Replacing the long-range repulsion in a C₉H₉ radical with one square by a short-range lower bound

The molecule is C₉H₉, with the SMILES [CH2]C(=C)C1=C(C=C)C=C1. Its nine carbons, numbered in that order, have one π orbital each, and the nine bonds are 1–2–3, 4–5–6–7, 8–9, 2–4, 4–9 and 5–8. The Hamiltonian is H = −t Σ hᵢⱼ + U Σ nᵢ↑nᵢ↓ + Σ Vᵢⱼ(nᵢ − 1)(nⱼ − 1), where hᵢⱼ = Σσ (c†ᵢσ cⱼσ + h.c.) hops along a bond. Here t = 2.4 eV and U = 11.26 eV. The geometry is idealized as flat, with bonds of 1.4 Å, regular rings, radial bonds from the rings and 120° angles in the chains; 1–2–4–5 and 4–5–6–7 are trans. The last sum has each pair of atoms once. At r Å apart, Vᵢⱼ is Ohno's form U/√(1 + (Ur/14.4)²) rounded to 0.01 eV, which at the shortest distances gives 7.59 eV at 1.40 Å, 6.11 eV at 1.98 Å and 5.25 eV at 2.425 Å.

E₀ is the lowest energy of this finite Pariser–Parr–Pople model with nine π electrons. How much of the repulsion can a short-range model keep, while staying below it as an operator?

Bounds are rounded outwards (lower ones down, upper ones up), and the uniform repulsion W is rounded down. Errors come from the printed numbers.

Up to one-body terms the repulsion is ½Σᵢⱼ Vᵢⱼnᵢnⱼ, with Vᵢᵢ = U. Some of its rows are:
atom 1: 11.26, 7.59, 5.25, 5.25, 3.60, 2.93, 2.32, 3.24, 4.30
atom 2: 7.59, 11.26, 7.59, 7.59, 4.99, 3.98, 2.93, 3.98, 4.99
atom 3: 5.25, 7.59, 11.26, 5.25, 4.30, 4.06, 2.96, 3.24, 3.60
atom 4: 5.25, 7.59, 5.25, 11.26, 7.59, 4.99, 3.60, 6.11, 7.59
atom 5: 3.60, 4.99, 4.30, 7.59, 11.26, 7.59, 5.25, 7.59, 6.11
atom 6: 2.93, 3.98, 4.06, 4.99, 7.59, 11.26, 7.59, 4.99, 3.98
atom 7: 2.32, 2.93, 2.96, 3.60, 5.25, 7.59, 11.26, 4.30, 3.24
atom 8: 3.24, 3.98, 3.24, 6.11, 7.59, 4.99, 4.30, 11.26, 7.59

Put xᵢ = nᵢ − 1, so that Σxᵢ = 0; all eigenvalues below are on such neutral vectors. If V − W is positive semidefinite on them, dropping ½x·(V − W)x can only lower the energy. This is Onsager's argument, and it leaves the repulsion W and a one-body potential. The simpler model's ground state, tried in the full H, also gives an upper bound. A uniform on-site W can be as large as V's least eigenvalue, 1.698 eV, whose charge pattern is (0.13, −0.40, 0.11, 0.55, −0.50, 0.24, −0.10, 0.29, −0.32). With W = 1.69 eV, the dropped term's mean in H's numerical ground state is spread over V's eigenvectors as follows.

eigenvalue v | ⟨x²⟩ along it | ½(v − 1.69)⟨x²⟩
1.698 | 0.5430 | 0.002
2.374 | 0.5481 | 0.187
3.186 | 0.4909 | 0.367
4.465 | 0.3318 | 0.460
5.156 | 0.2989 | 0.518
6.223 | 0.2583 | 0.585
11.323 | 0.1067 | 0.514
15.200 | 0.0505 | 0.341

A small semidefinite program then chooses, for each of three ranges, a W that is positive semidefinite on neutral vectors and makes that mean nearly least, and V − W ⪰ 0 is checked exactly after rounding. The table has each entry where some W isn't 0.

atom or pair | V | W on-site | W up to one bond | W up to two bonds
1 | 11.26 | 5.31 | 5.19 | 7.07
2 | 11.26 | 0.55 | 4.52 | 5.59
3 | 11.26 | 5.78 | 5.52 | 8.04
4 | 11.26 | 1.81 | 3.23 | 6.89
5 | 11.26 | 0.46 | 3.30 | 5.01
6 | 11.26 | 2.22 | 5.56 | 4.02
7 | 11.26 | 3.70 | 6.62 | 5.18
8 | 11.26 | 2.74 | 5.07 | 7.36
9 | 11.26 | 1.61 | 5.16 | 6.64
1–2 | 7.59 | 0 | 1.56 | 2.93
2–3 | 7.59 | 0 | 1.74 | 3.44
2–4 | 7.59 | 0 | 1.19 | 2.78
4–5 | 7.59 | 0 | 0.55 | 2.82
4–9 | 7.59 | 0 | 0.96 | 3.19
5–6 | 7.59 | 0 | 1.33 | 1.04
5–8 | 7.59 | 0 | 0.89 | 2.70
6–7 | 7.59 | 0 | 2.71 | 1.14
8–9 | 7.59 | 0 | 1.96 | 3.74
1–3 | 5.25 | 0 | 0 | 2.27
1–4 | 5.25 | 0 | 0 | 1.32
2–5 | 4.99 | 0 | 0 | 0.34
3–4 | 5.25 | 0 | 0 | 1.55
4–6 | 4.99 | 0 | 0 | 0.52
4–8 | 6.11 | 0 | 0 | 2.19
5–7 | 5.25 | 0 | 0 | −0.43
5–9 | 6.11 | 0 | 0 | 1.65
6–8 | 4.99 | 0 | 0 | 0.03

Each interacting model's energy is certified by Barta's inequality in Lieb's cone of spin-reflection-positive states, in about 0.2 s. The best determinant found gives −16.384 eV, which is 0.800 eV above the last row's upper bound. Errors are measured from that bound, as shares of this correlation energy.

W | largest eigenvalue of V − W | dropped term's mean in H's state | Σ⟨nᵢ↑nᵢ↓⟩ in the simpler model | E₀ ≥ | E₀ ≤ | lower bound's error
none (Hartree) | 15.20 | 5.196 | degenerate | −23.779 | – | 824%
uniform on-site | 13.51 | 2.974 | 1.67 | −20.755 | −16.412 | 446%
on-site | 12.35 | 2.089 | 1.55 | −19.722 | −16.594 | 317%
up to one bond | 7.62 | 0.760 | 1.40 | −18.018 | −17.096 | 104%
up to two bonds | 6.49 | 0.412 | 1.37 | −17.629 | −17.146 | 56%
all of V | 0.00 | 0.000 | 1.31 | −17.185 | −17.184 | –

Cutting V off in the fluctuations x, while keeping the one-body potential, isn't safe. Taking U alone or U and the bonds' Vᵢⱼ as W leaves least eigenvalues of −9.56 and −9.68 eV in V − W, and gives energies of about −10.335 and −24.829 eV, the first of which is above E₀.